Li₂⁵⁺ along a magnetic field of 2.4e8 T

Nuclei of charges 3 and 3 are fixed on the z axis at −0.25 and 0.25, at distances r₁ and r₂ from the electron. In atomic units the nonrelativistic electron has H = ½(p + A)² − 500 − 3/r₁ − 3/r₂, with A = 500(−y, x, 0), so B = 1000, and the lowest Landau level is at 0. In the 3D continuum, enclose E, the lowest level with L_z = −3.

Bounds, including those on constants and percentages, are rounded outwards (lower ones down, upper ones up), as are the least and greatest depths. Gaps and percentages come from the printed numbers.

A share 0.033 of p²/2 holds the united charge's level n = 4 at −1.125/0.033, and lowers the Landau level by 2000(1 − √0.967) ≈ 33.3, so E ≥ −67.4.

The Landau level n costs 1000n. Let Vₙ(z) be the attraction's element between levels 0 and n. A unit charge at the origin has V₀ = √500·[(15 − 18ζ² + 12ζ⁴ − 8ζ⁶)g + 30ζ − 16ζ³ + 8ζ⁵]/48, with ζ = √500·|z| and g = √π exp(ζ²) erfc ζ. That peaks at (5/16)√(500π) ≤ 12.39, where (Vₙ/V₀)² = 1/16, 9/640 and 5/1024 for n = 1, 2, 3, and falls as 1/|z| − 0.004/|z|³. On n ≥ 1, a computed matrix norm gives 1/r ≤ 0.43n√B, so the attraction uses at most 6·0.43/√1000 ≤ 0.082 of those levels' cost. Completing the square on them puts E between the lowest levels of the 1D wells V₀ (of all the nuclei) and
  W = V₀ + Y/0.918,  Y = Σ Vₙχₙ over all n ≥ 1.
Freezing z gives χₙ = Vₙ/(1000n), and Schur's test allows the smoothed χₙ = (1000n + ½p_z²)⁻¹Vₙ. The table's Y is summed from unrounded Vₙ.
z | axial attraction | V₀ | V₁ | V₂ | frozen Y | smoothed Y
0 | 24.0 | 22.6 | 0.619 | 0.038 | 3.8e-4 | 4.2e-4
0.25 | ∞ | 43.1 | 9.33 | 4.4 | 0.10 | 0.086
0.2725 | 139 | 41.1 | 8.14 | 3.5 | 0.074 | 0.067
0.295 | 72.2 | 37.2 | 5.94 | 2.1 | 0.038 | 0.038
0.34 | 38.4 | 29.2 | 2.77 | 0.63 | 0.0079 | 0.0089
0.43 | 21.1 | 19.4 | 0.719 | 0.072 | 5.2e-4 | 5.9e-4
0.7 | 9.82 | 9.68 | 0.0682 | 0.0014 | 4.7e-6 | 4.8e-6
2.05 | 2.97 | 2.97 | 0.00152 | 1.9e-6 | 2.3e-9 | 2.3e-9

The nodes of u″ = −q²u, q² = 2(depth + ε), count the levels below ε. Take ε = −29.6 with the frozen W's greatest depth in each step, and ε = −24.8 with V₀'s least. Start from u′(0) = 0, by symmetry, and carry q and u′/u unrounded.
z | greatest | q | final u′/u | least | q | final u′/u
0 to 0.09 | 25.1 | 3.00i | 0.791 | 22.6 | 2.10i | 0.391
0.09 to 0.13 | 28 | 1.79i | 0.891 | 24.9 | 0.447 | 0.377
0.13 to 0.17 | 32.7 | 2.49 | 0.620 | 27.9 | 2.49 | 0.127
0.17 to 0.2 | 37.5 | 3.97 | 0.141 | 32.6 | 3.95 | −0.342
0.2 to 0.23 | 42.1 | 5.00 | −0.612 | 37.3 | 5.00 | −1.11
0.23 to 0.27 | 43.2 | 5.22 | −1.76 | 41.4 | 5.76 | −2.58
0.27 to 0.31 | 41.6 | 4.90 | −2.94 | 34.3 | 4.36 | −3.73
0.31 to 0.34 | 34.4 | 3.10 | −3.55 | 29.1 | 2.93 | −4.50
0.34 to 0.39 | 29.3 | 0.775i | −4.27 | 22.8 | 2.00i | −5.54
0.39 to 0.47 | 22.9 | 3.66i | −4.84 | 16.7 | 4.02i | −7.51
Beyond 0.47 the depths 16.9 and 0 add a node if u′/u < −5.04 and −7.04. With 0 and 1 nodes in z > 0, −29.6 ≤ E ≤ −24.8.

With fine steps, and χ₁ to χ_N smoothed and used in the trial f(z)(|0⟩ + Σχₙ|n⟩):
N | lower | upper | gap/binding | seconds
0 | −27.310 | −27.284 | 0.095% | 0.5
1 | −27.3085 | −27.3026 | 0.022% | 0.5
3 | −27.3084 | −27.3044 | 0.015% | 0.5
10 | −27.3084 | −27.3045 | 0.014% | 0.6
40 | −27.3084 | −27.3045 | 0.014% | 0.6
Relative gaps use the electron's binding energy at the best upper bound, 27.3045, or about 743 eV. The adiabatic approximation, which keeps V₀ alone, has its level between −27.2856 and −27.2844. So the fine steps account for a gap of at most 0.0044%, and that approximation misses between 0.069% and 0.088% of the binding. The binding energy is overstated 2.5 times by the shared kinetic energy.

The adiabatic state has ⟨V₀⟩ ≈ 30.1 and √⟨z²⟩ ≈ 0.252 (uncertified), and rms distance from the axis √(8/1000) ≈ 0.0894.

At spacing R the nuclei repel with 9/R:
R | E from | to | total from | to
0.125 | −39.879 | −39.868 | 32.121 | 32.132
0.25 | −34.888 | −34.881 | 1.112 | 1.119
0.375 | −30.545 | −30.540 | −6.545 | −6.540
0.5 | −27.309 | −27.304 | −9.309 | −9.304
0.75 | −23.399 | −23.394 | −11.399 | −11.394
1 | −21.530 | −21.526 | −12.530 | −12.526
2 | −19.575 | −19.570 | −15.075 | −15.070
These points don't bracket a minimum. A lone Li²⁺ with L_z = −3 has its lowest level between −18.061 and −18.057, below every total here.